A one-dimensional cluster ABC with contact forces

The real line holds one particle A of mass 4, one particle B of mass 1 and one particle C of mass 2. H = Σpᵢ²/2mᵢ + Σgᵢⱼδ(xᵢ − xⱼ) over three pairs (ħ = 1), where g(AB) = −3, g(AC) = −2 and g(BC) = −4. Is ABC stable, and where is the bottom E of its spectrum?

Decimal bounds, including those on the margin of stability, are rounded outwards (lower ones down, upper ones up). Percentages come from the printed bounds.

A pair of reduced mass μ has the cusp exp(−κ|x|), with κ = −μg: κ(AB) = 3 × 4/5 = 12/5, κ(AC) = 2 × 4/3 = 8/3 and κ(BC) = 4 × 2/3 = 8/3. So AB is bound at −½ × 12/5 × 3 = −18/5, AC is bound at −½ × 8/3 × 2 = −8/3 and BC is bound at −½ × 8/3 × 4 = −16/3.

Hall–Post: the internal kinetic energy is the sum of the pairs' relative ones with weights (mᵢ + mⱼ)/7, and each weight divides that pair's energy. That gives E ≥ −(18/5)/(5/7) − (8/3)/(6/7) − (16/3)/(3/7) = −4634/225 ≥ −20.5956.

Barta: E is at least the least Hψ/ψ of any positive ψ. The product ψ of the three cusps cancels every δ, and decays in each gap at the rate a = Σκ of the pairs spanning it. With vᵢ = −∂ᵢ ln ψ/mᵢ, the three orderings up to reflection have
ordering | a | v | Hψ/ψ = −Σ½mv² | probability
ABC | 76/15, 16/3 | −19/15, −4/15, 8/3 | −722/225 − 8/225 − 64/9 = −466/45 | 19/58
ACB | 76/15, 76/15 | −19/15, 0, 76/15 | −722/225 − 2888/225 = −722/45 | 10/29
BAC | 76/15, 16/3 | −76/15, −1/15, 8/3 | −2888/225 − 2/225 − 64/9 = −898/45 | 19/58
The least value, in BAC, proves E ≥ −898/45 ≥ −19.9556. The probabilities go as 1/Πa, and averaging gives E ≤ −2242/145 ≤ −15.4620.

The v need not be a gradient. Squaring ∂ᵢ + mᵢvᵢ proves E ≥ −max Σ½mv² whenever the separation speeds of two neighbours, before and after their exchange, add up to at least −2g: 6 for AB, 4 for AC and 8 for BC. The optimum rounds to this, with v reversed and negated in mirror images.
ordering | v | Σ½mv²
ABC | −1.62, 0, 3.25 | 15.8113
ACB | −1.33, 0.18, 4.93 | 15.72265
BAC | −4.47, −0.09, 2.4 | 15.76665
In BAC, for instance, BA has 4.38 + 1.62 = 6 with ABC and AC has 2.49 + 1.51 = 4 with BCA. Hence E ≥ −15.8113.

For an upper bound, let the rate in a gap depend freely on the two groups that it separates: a = 5.5 for A–BC, 4.8 for B–AC and 5.5 for C–AB.
ordering | probability | v | Σ½mv² | contacts Σga
ABC | 0.3038 | −1.375, 0, 2.75 | 11.34 | −16.5 − 22 = −38.5
ACB | 0.3481 | −1.375, 0.35, 4.8 | 15.42 | −11 − 19.2 = −30.2
BAC | 0.3481 | −4.8, −0.175, 2.75 | 19.14 | −14.4 − 11 = −25.4
The unrounded entries give E ≤ −15.5714, and sums of 3, 8 and 24 such functions give −15.5897, −15.6318 and −15.6393 (0.65 s).

Against E ≤ −15.6393, relative gaps are 32% for Hall–Post, 28% for Barta and 0.79% for the unrounded v, whose bound is −15.7631 (8 ms). Uncertified, the optimum's multipliers (and the trial state) give probability 0.385 (0.363) to BAC, 0.349 (0.346) to ACB and 0.266 (0.291) to ABC, while ⟨δ⟩ is 3.44 (3.37) for AB, 3.70 (3.80) for AC and 3.45 (3.39) for BC.

Thresholds are −16/3 for A + BC, −18/5 for C + AB and −8/3 for B + AC. So ABC is stable, by at least 10.3059 and at most 10.4298, against A + BC.